Certifying the spin gap of the cation of uracil in the Hubbard model

The neutral parent is C₄H₄N₂O₂, with the SMILES O=C1C=CNC(=O)N1. Its eight heavy atoms, numbered in that order, have one π orbital each, and the eight bonds are 1–2–…–7, 2–8 and 6–8. The Hamiltonian is H = −t Σ hᵢⱼ + Σ εᵢnᵢ + U Σ nᵢ↑nᵢ↓, where hᵢⱼ = Σσ (c†ᵢσ cⱼσ + h.c.) hops along a bond. Here t = 1 and U = 2, so energies are in units of t. The site energy εᵢ is −1 on oxygens 1 and 7, −2.5 on nitrogens 5 and 8, and 0 elsewhere.

For nine π electrons in this finite lattice model, E(S) is the lowest energy with total spin S. Which spin lies lowest, and by how much?

Bounds are rounded outwards (lower ones down, upper ones up). Gaps and percentages come from the rounded numbers.

The Hückel levels are −3.510, −2.884, −1.765, −1.310, −0.845, 0.602, 0.983 and 1.728, so nine free electrons leave an open shell, with one in the orbital at −0.845. Atom by atom, the frontier orbital is (0.53, −0.08, −0.63, −0.45, 0.25, 0.04, −0.24, 0.03) at −0.845.

S | multiplets | free electrons | E(S) ≤ (numerical eigenvector)
1/2 | 2,352 | −19.78 | −14.436
3/2 | 1,344 | −17.87 | −13.378
5/2 | 216 | −15.12 | −11.533
7/2 | 8 | −10.51 | −8.509

The trial states suggest Δ = E(3/2) − E(1/2) ≈ 1.058, but a positive lower bound on Δ needs a lower bound on E(3/2) above −14.436. We minimize ⟨H⟩ over moments for which ⟨A†B⟩ is a positive semidefinite matrix, and verify the dual solution in interval arithmetic. The sector enters as ⟨A†Z⟩ = 0 for Z = Σnᵢ − 9 and the total Sᶻ − S and S⁺, which annihilate a multiplet's top state. Rung 0 draws A and B from 1, cᵢσ, nᵢ, nᵢ↑nᵢ↓, cᵢ↑cᵢ↓ and the spins Sᵢ, and each later rung adds a family, all together with adjoints, spin-rotated images and i ↔ j.

rung | added | moments | seconds | E(1/2) ≥ | E(3/2) ≥ | Δ ≥ | Δ ≤
0 | – | 388 and 388 | 0.2 | −16.566 | −15.330 | −0.894 | 3.188
1 | nᵢ↓cᵢ↑ on the 8 atoms | 556 and 556 | 0.5 | −14.732 | −13.661 | 0.775 | 1.354
2 | Sᶻᵢcⱼ↑ + S⁻ᵢcⱼ↓ on the 8 bonds | 1174 and 1174 | 3.6 | −14.544 | −13.495 | 0.941 | 1.166
3 | Sᶻᵢcₖ↑ + S⁻ᵢcₖ↓ on the 10 pairs i, k two bonds apart | 2543 and 2543 | 24 | −14.504 | −13.464 | 0.972 | 1.126
4 | c†ᵢσ cⱼσ′ and cᵢσ cⱼσ′ on the 8 bonds | 3237 and 3237 | 38 | −14.501 | −13.452 | 0.984 | 1.123
5 | c†ⱼ↓cᵢ↑cᵢ↓ on the 8 bonds | 4441 and 4441 | 83 | −14.479 | −13.423 | 1.013 | 1.101

Rung 1 is the first to prove Δ > 0, and the last bracket is 8.3% as wide as the expected gap. For the other spins, rung 0 without the condition on S⁺ gives E(S) ≥ −12.674 for all S ≥ 5/2. So the ground state is a doublet, and these bounds put every other spin at least 1.013 higher. Here the sectors are small enough for verified Cholesky factorizations of H − E. With the numerical eigenvectors they give −14.4361 ≤ E(1/2) ≤ −14.4360 and −13.3783 ≤ E(3/2) ≤ −13.3782, so 1.0577 ≤ Δ ≤ 1.0579. The differences of each rung's two lower bounds, 1.071, 1.049, 1.040, 1.049 and 1.056 from rung 1 on, are only estimates. At rung 2, a rotation-invariant mixture with only ⟨S²⟩ ≥ 15/4 has 590 moments and gives E(3/2) ≥ −14.584, a loss of 1.089. Keeping Sᶻ = 3/2 but dropping the condition on S⁺ gives −13.495, with no loss at these digits.

Some uncertified moments at rung 5, beside the trial states', are:

moment | S = 1/2, optimum | S = 1/2, trial | S = 3/2, optimum | S = 3/2, trial
⟨Sᶻ₁⟩ | 0.171 | 0.186 | 0.373 | 0.379
⟨Sᶻ₂⟩ | −0.025 | −0.033 | 0.087 | 0.083
⟨Sᶻ₃⟩ | 0.155 | 0.170 | 0.201 | 0.196
⟨Sᶻ₄⟩ | 0.035 | 0.034 | 0.323 | 0.340
⟨Sᶻ₅⟩ | 0.070 | 0.073 | 0.059 | 0.059
⟨Sᶻ₆⟩ | −0.012 | −0.016 | −0.001 | −0.022
⟨Sᶻ₇⟩ | 0.114 | 0.096 | 0.353 | 0.357
⟨Sᶻ₈⟩ | −0.006 | −0.009 | 0.104 | 0.107
⟨h₁₂⟩ | 1.300 | 1.301 | 0.817 | 0.811
⟨h₂₃⟩ | 0.991 | 0.986 | 1.198 | 1.247
⟨h₂₈⟩ | 0.804 | 0.802 | 0.734 | 0.710
⟨h₃₄⟩ | 1.172 | 1.163 | 0.714 | 0.693
⟨h₄₅⟩ | 1.140 | 1.162 | 0.753 | 0.717
⟨h₅₆⟩ | 0.866 | 0.839 | 1.025 | 1.039
⟨h₆₇⟩ | 1.377 | 1.421 | 0.959 | 0.981
⟨h₆₈⟩ | 0.823 | 0.808 | 0.985 | 1.007
electrons per orbital at −1.765 | 1.890 | 1.887 | 1.859 | 1.885
electrons per orbital at −1.310 | 1.856 | 1.910 | 1.031 | 1.014
electrons per orbital at −0.845 | 1.110 | 1.081 | 1.051 | 1.040
electrons per orbital at 0.602 | 0.093 | 0.076 | 0.931 | 0.971
electrons per orbital at 0.983 | 0.080 | 0.072 | 0.124 | 0.079